Testing eight moments of three boson modes

The a are boson annihilation operators. Does any state have these means?
  (a) ⟨a₁²⟩ = 0.7, ⟨a₁†a₁⟩ = 0.8, ⟨a₂†a₂⟩ = 0.05, ⟨a₁a₂a₃²⟩ = 0.1, ⟨a₃†²a₃²⟩ = 0.1, ⟨a₂†a₁²a₂⟩ = 0.1, ⟨a₂†a₃†²a₁⟩ = −0.2, ⟨a₁†a₂†a₁a₂⟩ = 0
  (b) ⟨a₁²⟩ = −0.8, ⟨a₁†a₁⟩ = 0.68, ⟨a₂†a₂⟩ = 0.44, ⟨a₁a₂a₃²⟩ = −1, ⟨a₃†²a₃²⟩ = 0.94, ⟨a₂†a₁²a₂⟩ = 0.3, ⟨a₂†a₃†²a₁⟩ = −0.5, ⟨a₁†a₂†a₁a₂⟩ = 0.16
  (c) ⟨a₁²⟩ = 0.2, ⟨a₁†a₁⟩ = 0.25, ⟨a₂†a₂⟩ = 0.4, ⟨a₁a₂a₃²⟩ = 0.2, ⟨a₃†²a₃²⟩ = 0.5, ⟨a₂†a₁²a₂⟩ = −0.8, ⟨a₂†a₃†²a₁⟩ = 0.4, ⟨a₁†a₂†a₁a₂⟩ = 0.3
  (d) ⟨a₁²⟩ = 0.5, ⟨a₁†a₁⟩ = 0.2, ⟨a₂†a₂⟩ = 0.1, ⟨a₁a₂a₃²⟩ = −0.2, ⟨a₃†²a₃²⟩ = 0.6, ⟨a₂†a₁²a₂⟩ = −1.1, ⟨a₂†a₃†²a₁⟩ = −0.5, ⟨a₁†a₂†a₁a₂⟩ = 0.4

(a) For A = x₁·a₁†a₂† + x₂·a₂†a₁ + x₃·a₃² with real x, every state has ⟨A†A⟩ = xᵀMx ≥ 0. Here Mᵢⱼ is the real part of ⟨Oᵢ†Oⱼ⟩, for the operators O in A. The given means are real, so the adjoint of each operator has the same mean:
  M₁₁ = 1 + ⟨a₁†a₁⟩ + ⟨a₂†a₂⟩ + ⟨a₁†a₂†a₁a₂⟩; M₁₂ = ⟨a₁²⟩ + ⟨a₂†a₁²a₂⟩; M₁₃ = ⟨a₁a₂a₃²⟩
  M₂₂ = ⟨a₁†a₁⟩ + ⟨a₁†a₂†a₁a₂⟩; M₂₃ = ⟨a₂†a₃†²a₁⟩
  M₃₃ = ⟨a₃†²a₃²⟩
With the given numbers, M = [[1.85, 0.8, 0.1], [0.8, 0.8, −0.2], [0.1, −0.2, 0.1]]. No principal 2 × 2 minor is negative. Completing squares,
  20xᵀMx = 2(x₁ − 2x₂ + x₃)² + 2(5x₁ + 2x₂)² − 15x₁².

The squared forms are independent, so a negative coefficient makes xᵀMx negative for some x, and no state has these means. For example, A = −2a₂†a₁ + a₁†a₂† − 4a₃² demands 1 − 4⟨a₁²⟩ + 5⟨a₁†a₁⟩ + ⟨a₂†a₂⟩ − 8⟨a₁a₂a₃²⟩ + 16⟨a₂†a₃†²a₁⟩ − 4⟨a₂†a₁²a₂⟩ + 5⟨a₁†a₂†a₁a₂⟩ + 16⟨a₃†²a₃²⟩ ≥ 0, but 1 − 4·0.7 + 5·0.8 + 0.05 − 8·0.1 + 16·(−0.2) − 4·0.1 + 16·0.1 = −0.55.

(b) With the given numbers, M = [[2.28, −0.5, −1], [−0.5, 0.84, −0.5], [−1, −0.5, 0.94]]. Completing squares,
  50xᵀMx = (1/42)(−25x₁ + 42x₂ − 25x₃)² + (1/56658)(−2725x₁ + 1349x₃)² − (43089/1349)x₁².

No state has these means: A = a₂†a₁ + a₁†a₂† + 2a₃² demands 1 + 2⟨a₁²⟩ + 2⟨a₁†a₁⟩ + ⟨a₂†a₂⟩ + 4⟨a₁a₂a₃²⟩ + 4⟨a₂†a₃†²a₁⟩ + 2⟨a₂†a₁²a₂⟩ + 2⟨a₁†a₂†a₁a₂⟩ + 4⟨a₃†²a₃²⟩ ≥ 0, but 1 + 2·(−0.8) + 2·0.68 + 0.44 + 4·(−1) + 4·(−0.5) + 2·0.3 + 2·0.16 + 4·0.94 = −0.12.

(c) With the given numbers, M = [[1.95, −0.6, 0.2], [−0.6, 0.55, 0.4], [0.2, 0.4, 0.5]]. Completing squares,
  20xᵀMx = (2/5)(2x₁ + 4x₂ + 5x₃)² + (1/115)(−76x₁ + 23x₂)² − (295/23)x₁².

No state has these means: A = 2a₂†a₁ + a₁†a₂† − 2a₃² demands 1 + 4⟨a₁²⟩ + 5⟨a₁†a₁⟩ + ⟨a₂†a₂⟩ − 4⟨a₁a₂a₃²⟩ − 8⟨a₂†a₃†²a₁⟩ + 4⟨a₂†a₁²a₂⟩ + 5⟨a₁†a₂†a₁a₂⟩ + 4⟨a₃†²a₃²⟩ ≥ 0, but 1 + 4·0.2 + 5·0.25 + 0.4 − 4·0.2 − 8·0.4 + 4·(−0.8) + 5·0.3 + 4·0.5 = −0.25.

(d) With the given numbers, M = [[1.7, −0.6, −0.2], [−0.6, 0.6, −0.5], [−0.2, −0.5, 0.6]]. Completing squares,
  10xᵀMx = (1/6)(−6x₁ + 6x₂ − 5x₃)² + (1/11)(11x₁ − 7x₃)² − (173/66)x₃².

No state has these means: A = 2a₂†a₁ + a₁†a₂† + a₃² demands 1 + 4⟨a₁²⟩ + 5⟨a₁†a₁⟩ + ⟨a₂†a₂⟩ + 2⟨a₁a₂a₃²⟩ + 4⟨a₂†a₃†²a₁⟩ + 4⟨a₂†a₁²a₂⟩ + 5⟨a₁†a₂†a₁a₂⟩ + ⟨a₃†²a₃²⟩ ≥ 0, but 1 + 4·0.5 + 5·0.2 + 0.1 + 2·(−0.2) + 4·(−0.5) + 4·(−1.1) + 5·0.4 + 0.6 = −0.1.